Two-electron density-matrix bounds for triplet RuH₂, (6e, 8o)

The model geometry, chosen for the triplet, is C2v, with these bond lengths in Å: each Ru–H 1.58. Angle: H1–Ru–H2 98°. H is the Coulomb Hamiltonian of 6 electrons in the 8 natural orbitals of a ³B₁ CASSCF/def2-SVP (core potential on Ru) solution, with 6 inner orbitals (3 a₁, 1 b₁, 2 b₂) kept full. This finite model is defined by its integrals in double precision, and its lower bounds say nothing about the continuum.

Orbitals (C2v labels; main atomic weights; outer means beyond the valence shells):
1 (a₁), 2 (a₂), 3 (b₁): Ru 4d
4 (a₁): on Ru; Ru 4d 87%, Ru 5s 10%
5 (b₂), 6 (b₁), 7 (a₁), 8 (b₁): outer Ru f

The determinant Φ with occupations |22110000⟩ and unpaired spins up lies at −95.1787 hartree. E is H's lowest triplet eigenvalue, in millihartree (mEh) from there, and −E will be called the correlation energy. How closely does each positivity condition bound E, and what does it forbid?

Energy bounds are rounded outwards (lower ones down, upper ones up). The gaps and percentages that follow come from the printed numbers, and are rounded down where marked ≥.

⟨H⟩ is linear in the one- and two-electron density matrices (the moments), so its minimum under conditions that every state obeys is a lower bound, here certified in interval arithmetic. The minimizing moments are called the optimum. With annihilators a, occupations n = a†a and their total N, ⟨B†B⟩ ≥ 0 for any linear combination B of monomials aa (D), a†a† (Q) or a†a (G). For aaa (T1) or a†aa (T2), the three-electron terms cancel in ⟨B†B + BB†⟩ ≥ 0. With S_z = S = 1, the sum rules are ⟨X(N↑ − 4)⟩ = ⟨X(N↓ − 2)⟩ = ⟨XS₊⟩ = 0 for X = 1 or a†a. They fix 6 ↑↑, 8 ↑↓ and 1 ↓↓ electron pairs, and 6, 24 and 15 hole pairs. The 840 distinct moments fill blocks of these sizes.
operators | A₁ | A₂ | B₁ | B₂
D, Q, ΔS_z = 0 | 20 | 12 | 20 | 12
D, Q, ΔS_z = ±1 | 6 | 6 | 10 | 6
G, ΔS_z = 0 | 40 | 24 | 40 | 24
G, ΔS_z = ±1 | 20 | 12 | 20 | 12
T1, ΔS_z = ±1/2 | 60 | 52 | 60 | 52
T1, ΔS_z = ±3/2 | 13 | 15 | 13 | 15
T2, ΔS_z = ±1/2 | 204 | 164 | 204 | 164
T2, ΔS_z = ±3/2 | 60 | 52 | 60 | 52

H couples Φ by V = 165 mEh to a function with occupations |21101001⟩ that lies Δ = 4040 above it, so those two alone reach about Δ/2 − √(V² + Δ²/4) = −6.7. Full CI (384 ³B₁ functions) gives a state Ψ with the leading weights |22110000⟩ 0.993, |21101001⟩ 0.0014, |12010110⟩ 0.0011, |11111100⟩ 0.00070, |20112000⟩ 0.00066, |02110020⟩ 0.00051 and occupations 1.996, 1.995, 0.998, 0.998, 0.004, 0.003, 0.003, 0.003. Ψ proves E ≤ −30.4475 and is numerically exact, so a lower bound's gap to that is its own slack. Among cheaper upper bounds, CISD (79 functions) gives −30.291, CISDT (226 functions) gives −30.307 and CISDTQ (350 functions) gives −30.4474, with excitations counted by orbital occupations.

In the ladder, Pauli caps each spin orbital at one electron. An eigenvalue is the least value of a condition's mean square over B with coefficients of norm 1, and the last column has those below −10⁻⁵ of the next two conditions, at each optimum.
conditions | E ≥ | gap | gap over −E | seconds | eigenvalues
D | −531 | 500.5525 | 1644% | 0.5 | Q −1.8, G −4.3
D+Pauli | −398 | 367.5525 | 1207% | 0.5 | Q −0.98, G −2.7
DQ | −151.9 | 121.4525 | 399% | 0.6 | G −0.18, T1 −0.039
DG | −33.22 | 2.7725 | 9.1% | 0.9 | Q −0.0024, T1 −0.0023
DQG | −32.64 | 2.1925 | 7.2% | 1 | T1 −0.00071, T2 −0.0010
DQG+T1 | −31.199 | 0.7515 | 2.5% | 1.8 | T2 −0.00030
DQG+T2 | −30.4619 | 0.0144 | 0.047% | 12 | –
DQG+T1+T2 | −30.4618 | 0.0143 | 0.047% | 14 | –

D alone lets orbital 1 [Ru 4d] hold 2.91 electrons, and Pauli closes 27% of the D gap.

The D+Pauli optimum violates Q, for example on orbitals 1 [Ru 4d] and 4 [on Ru]. For B = a†₁↑a†₄↑, B†B = (1−n₁↑)(1−n₄↑) = 1 − n₁↑ − n₄↑ + n₁↑n₄↑ has the rounded mean 0.000 in Ψ, but −0.981 in that optimum. In all, Q closes 67% of the D+Pauli gap. Imposing this inequality alone gives E ≥ −392, or 2.4% of the gain from Q. All of Q on these 2 orbitals gives E ≥ −332, or 27% of that gain.

The DQ optimum violates G, for example on orbitals 5, 8 [outer Ru f]. For B = a†₅↑a₈↑, B†B = (1−n₅↑)n₈↑ = n₈↑ − n₅↑n₈↑ has the mean 0.001 in Ψ, but −0.013 in that optimum. In all, G closes 98% of the DQ gap. Imposing this inequality alone gives E ≥ −146.0, or 4.9% of the gain from G. All of G on these 2 orbitals gives E ≥ −134.9, or 14% of that gain.

The DG optimum violates Q, for example on orbitals 2 [Ru 4d] and 5, 8 [outer Ru f]. Take B₁ = a†₈↑a†₈↓, B₂ = a†₅↑a†₅↓ and B₃ = a†₂↑a†₂↓.
rounded mean of | Ψ | DG
B₁†B₁ = (1−n₈↑)(1−n₈↓) = 1 − n₈↑ − n₈↓ + n₈↑n₈↓ | 0.99745 | 0.99738
B₂†B₂ = (1−n₅↑)(1−n₅↓) = 1 − n₅↑ − n₅↓ + n₅↑n₅↓ | 0.99643 | 0.99645
B₃†B₃ = (1−n₂↑)(1−n₂↓) = 1 − n₂↑ − n₂↓ + n₂↑n₂↓ | 0.00124 | 0.00096
B₁†B₂ = a₈↓a₈↑a†₅↑a†₅↓ = a†₅↑a†₅↓a₈↓a₈↑ | 0.00054 | 0.00085
B₁†B₃ = a₈↓a₈↑a†₂↑a†₂↓ = a†₂↑a†₂↓a₈↓a₈↑ | −0.01980 | −0.02275
B₂†B₃ = a₅↓a₅↑a†₂↑a†₂↓ = a†₂↑a†₂↓a₅↓a₅↑ | −0.02583 | −0.02818
For B = B₁ + B₂ + 30B₃, the last column gives ⟨B†B⟩ = 0.99738 + 0.99645 + 900×0.00096 + 2×0.00085 − 60×0.02275 − 60×0.02818 = −0.19627, against 0.37316 in Ψ. In all, Q closes 21% of the DG gap. Imposing this 3×3 block alone gives E ≥ −33.19, or 5.2% of the gain from Q. All of Q on these 3 orbitals gives E ≥ −33.19, or 5.2% of that gain.

The DQG optimum violates T1, for example on orbitals 4 [on Ru] and 5, 6, 8 [outer Ru f]. Take B₁ = a₆↑a₅↑a₄↑ and B₂ = a₈↑a₅↑a₄↑ (braces are anticommutators).
rounded mean of | Ψ | DQG
{B₁†, B₁} = n₄↑n₅↑n₆↑ + (1−n₄↑)(1−n₅↑)(1−n₆↑) = 1 − n₄↑ − n₅↑ − n₆↑ + n₄↑n₅↑ + n₄↑n₆↑ + n₅↑n₆↑ | 0.00089 | 0.00086
{B₂†, B₂} = n₄↑n₅↑n₈↑ + (1−n₄↑)(1−n₅↑)(1−n₈↑) | 0.00024 | −0.00006
{B₁†, B₂} = [n₄↑n₅↑ − (1−n₄↑)(1−n₅↑)]a†₆↑a₈↑ = −(1 − n₄↑ − n₅↑)a†₆↑a₈↑ | 0.00030 | 0.00059
The last column's −0.00006 for B₂ is already impossible, and the cross term makes it worse. For B = B₁ − 2B₂, ⟨B†B + BB†⟩ = 0.00086 − 4×0.00006 − 4×0.00059 = −0.00174, against 0.00065 in Ψ. In all, T1 closes 66% of the DQG gap. Imposing this 2×2 block alone gives E ≥ −32.60, or 2.8% of the gain from T1. All of T1 on these 4 orbitals gives E ≥ −32.60, or 2.8% of that gain.

The DQG optimum violates T2, for example on orbitals 2 [Ru 4d] and 5, 7 [outer Ru f]. For B = a†₇↑a₅↑a₂↑, {B†, B} = n₂↑n₅↑(1−n₇↑) + (1−n₂↑)(1−n₅↑)n₇↑ = n₇↑ + n₂↑n₅↑ − n₂↑n₇↑ − n₅↑n₇↑ has the mean 0.0003 in Ψ, but −0.0002 in that optimum. In all, T2 closes 99.3% of the DQG gap. Imposing this inequality alone gains next to nothing. All of T2 on these 3 orbitals gains next to nothing.

The DQG+T1 optimum violates T2, for example on orbitals 1, 3 [Ru 4d], 4 [on Ru] and 6, 7 [outer Ru f]. Take B₁ = a†₇↓a₃↑a₁↑, B₂ = a†₇↓a₄↑a₃↑ and B₃ = a†₇↓a₇↑a₆↑.
rounded mean of | Ψ | DQG+T1
{B₁†, B₁} = n₁↑n₃↑(1−n₇↓) + (1−n₁↑)(1−n₃↑)n₇↓ = n₇↓ + n₁↑n₃↑ − n₁↑n₇↓ − n₃↑n₇↓ | 0.99648 | 0.99639
{B₂†, B₂} = n₃↑n₄↑(1−n₇↓) + (1−n₃↑)(1−n₄↑)n₇↓ | 0.99553 | 0.99555
{B₃†, B₃} = n₆↑n₇↑(1−n₇↓) + (1−n₆↑)(1−n₇↑)n₇↓ | 0.00089 | 0.00081
{B₁†, B₂} = −[n₃↑(1−n₇↓) − (1−n₃↑)n₇↓]a†₁↑a₄↑ = −(n₃↑ − n₇↓)a†₁↑a₄↑ | 0.00038 | 0.00022
{B₁†, B₃} = [(1−n₇↓) + n₇↓]a†₁↑a†₃↑a₇↑a₆↑ = a†₁↑a†₃↑a₇↑a₆↑ | −0.02717 | −0.02740
{B₂†, B₃} = [(1−n₇↓) + n₇↓]a†₃↑a†₄↑a₇↑a₆↑ = a†₃↑a†₄↑a₇↑a₆↑ | 0.01106 | 0.01276
For B = 2B₁ − B₂ + 61B₃, the last column gives ⟨B†B + BB†⟩ = 4×0.99639 + 0.99555 + 3721×0.00081 − 4×0.00022 − 244×0.02740 − 122×0.01276 = −0.24808, against 0.31282 in Ψ. In all, T2 closes 98% of the DQG+T1 gap. Imposing this 3×3 block alone gives E ≥ −31.185, or 1.9% of the gain from T2. All of T2 on these 5 orbitals gives E ≥ −31.141, or 7.9% of that gain.

The optima's moments, here and above, are uncertified. In this selection, n with no arrow counts both spins, and S is an orbital's spin.
rounded mean of | Ψ | DQG+T1+T2 | DQG+T1 | DQG | DQ
n₁ | 1.996 | 1.996 | 1.995 | 1.995 | 1.960
n₂ | 1.995 | 1.994 | 1.975 | 1.962 | 1.902
n₃ | 0.998 | 0.998 | 0.999 | 0.999 | 1.038
n₄ | 0.998 | 0.998 | 1.017 | 1.030 | 1.026
n₅ | 0.004 | 0.004 | 0.004 | 0.005 | 0.022
n₆ | 0.003 | 0.003 | 0.003 | 0.004 | 0.020
n₇ | 0.003 | 0.003 | 0.003 | 0.003 | 0.017
n₈ | 0.003 | 0.003 | 0.003 | 0.003 | 0.016
a†₅↑a†₅↓a₂↓a₂↑ | −0.026 | −0.026 | −0.027 | −0.026 | −0.101
a†₇↑a†₇↓a₁↓a₁↑ | −0.023 | −0.023 | −0.024 | −0.025 | −0.088
a†₈↑a†₈↓a₂↓a₂↑ | −0.020 | −0.020 | −0.021 | −0.022 | −0.074
S₃·S₄ | 0.249 | 0.249 | 0.244 | 0.241 | 0.230

So −30.4618 ≤ E ≤ −30.4475. CISD provably holds at least 30.291/32.64 ≥ 92.8% of the correlation energy by DQG, and 30.291/30.4618 ≥ 99.4% by DQG+T1+T2.